The best order of 5 unequal line charges in a linear harmonic trap

5 classical particles move on the x axis: 2 of kind A (charge q = 1, trap energy 0.5x²), 2 of kind B (charge q = 2, trap energy x²) and 1 of kind C (charge q = 4, trap energy 2x²). A pair at distance r adds −qq′ ln r. Find the order in the ground state, and enclose its energy E₀.

Bounds, including the cost of other orders, are rounded outwards (lower ones down, upper ones up), and the closest rival's energy down and its slack up. Percentages come from the printed bounds.

Clusters first. Write each trap energy as kx²/2. The k total 10, so Lagrange's identity bounds the trap energy below by Σ_pairs kk′r²/20, and each pair can be minimized alone.
pair | number | energy | best r | minimum
AA | 1 | (1/20)r² − ln r | 3.162 | −0.6513
AB | 4 | (1/10)r² − 2 ln r | 3.162 | −1.3026
AC | 2 | (1/5)r² − 4 ln r | 3.162 | −2.6052
BB | 1 | (1/5)r² − 4 ln r | 3.162 | −2.6052
BC | 2 | (2/5)r² − 8 ln r | 3.162 | −5.2103
So E₀ ≥ −24.10. The sum of a triple's three such pair energies has the minimum (certified as below) ABA −2.775 (×2), ACA −5.260 (×1), ABB −4.399 (×2), ACB −8.046 (×4), BCB −11.098 (×1). Each pair lies in 3 triples, and dividing the total by 3 gives E₀ ≥ −20.97. The 5 clusters of 4, divided by 3, give −18.60.

In a fixed order each pair energy is convex in x′ − x, so it lies above its tangent at trial positions, a constant force qq′/r. The particles then decouple. With G the net force on one from the others, minimizing kx²/2 − Gx gives E ≥ E_trial − Σ (kx − G)²/(2k) for that whole order. Take ABCBA at −3.3, −2, 0, 2, 3.3. For each later particle, a row gives the distance, the pair energy and the force on that particle.
A₁ | 1.3, −0.525, 1.538 | 3.3, −4.776, 1.212 | 5.3, −3.335, 0.377 | 6.6, −1.887, 0.152
B₂ | 2, −5.545, 4 | 4, −5.545, 1 | 5.3, −3.335, 0.377
C₃ | 2, −5.545, 4 | 3.3, −4.776, 1.212
B₄ | 1.3, −0.525, 1.538
particle | G | kx | slack
A₁ | −3.279 | −3.3 | 0.00022
B₂ | −3.839 | −4 | 0.0065
C₃ | 0 | 0 | 0
B₄ | 3.839 | 4 | 0.0065
A₅ | 3.279 | 3.3 | 0.00022
The rows' pair energies sum to −10.523 − 14.425 − 10.321 − 0.525, and the trap adds 18.890. The minimum for ABCBA is therefore in [−16.918, −16.904].

trial for ABCBA | lower | upper | gap/(Σ_pairs qq′)
equal spacing 1.6 from −3.2, matched to the equilibrium | −18.7 | −16.1 | 7.0%
equilibrium rounded to 0.1 | −16.918 | −16.904 | 0.038%
equilibrium rounded to 0.01 | −16.909865 | −16.909818 | 0.00013%
equilibrium rounded to 0.001 | −16.90983655 | −16.90983611 | 1.2×10⁻⁶%
Here Σ_pairs qq′ = 37. Measured from the final upper bound, the cluster bounds leave 19%, 11% and 4.6%.

The closest rival, ABCAB, taken at −3.3, −2, 0, 1.6, 2.8, has the unbalanced forces 0.017, 0.15, −0.145, −0.007, 0.085, so it can't go below its energy less its slack, −16.805 − 0.011 = −16.816. Certifying all 16 orders (up to reflection) at their equilibria, in interval arithmetic, took 0.03 s.
rank | order | spacings | E, at least
1 | ABCBA | 1.31, 1.97, 1.97, 1.31 | −16.90983629
2 | ABCAB | 1.31, 1.96, 1.61, 1.22 | −16.808
3 | AACBB | 0.98, 1.67, 1.92, 1.54 | −16.801
4 | AABCB | 0.95, 1.15, 1.91, 2.10 | −16.769
5 | ABBCA | 1.29, 1.43, 1.91, 1.87 | −16.754
6 | ABACB | 1.29, 1.12, 1.57, 2.09 | −16.740
7 | BACAB | 1.21, 1.61, 1.61, 1.21 | −16.706
8 | ACBAB | 1.87, 1.90, 1.10, 1.18 | −16.632
9 | ACABB | 1.87, 1.57, 1.09, 1.51 | −16.623
10 | BAACB | 1.17, 0.81, 1.55, 2.09 | −16.611
11 | AABBC | 0.94, 1.13, 1.38, 1.95 | −16.368
12 | ABBAC | 1.28, 1.40, 1.07, 1.60 | −16.336
13 | ABABC | 1.28, 1.09, 1.06, 1.94 | −16.320
14 | BABAC | 1.17, 1.07, 1.07, 1.60 | −16.211
15 | BAABC | 1.15, 0.78, 1.05, 1.93 | −16.183
16 | BBAAC | 1.50, 1.05, 0.77, 1.58 | −16.174
The first equilibrium's energy is at most −16.90983628. So −16.90983629 ≤ E₀ ≤ −16.90983628, and the ground state is ABCBA. Any inequivalent order costs at least 0.10 more, about 0.27% of Σ_pairs qq′.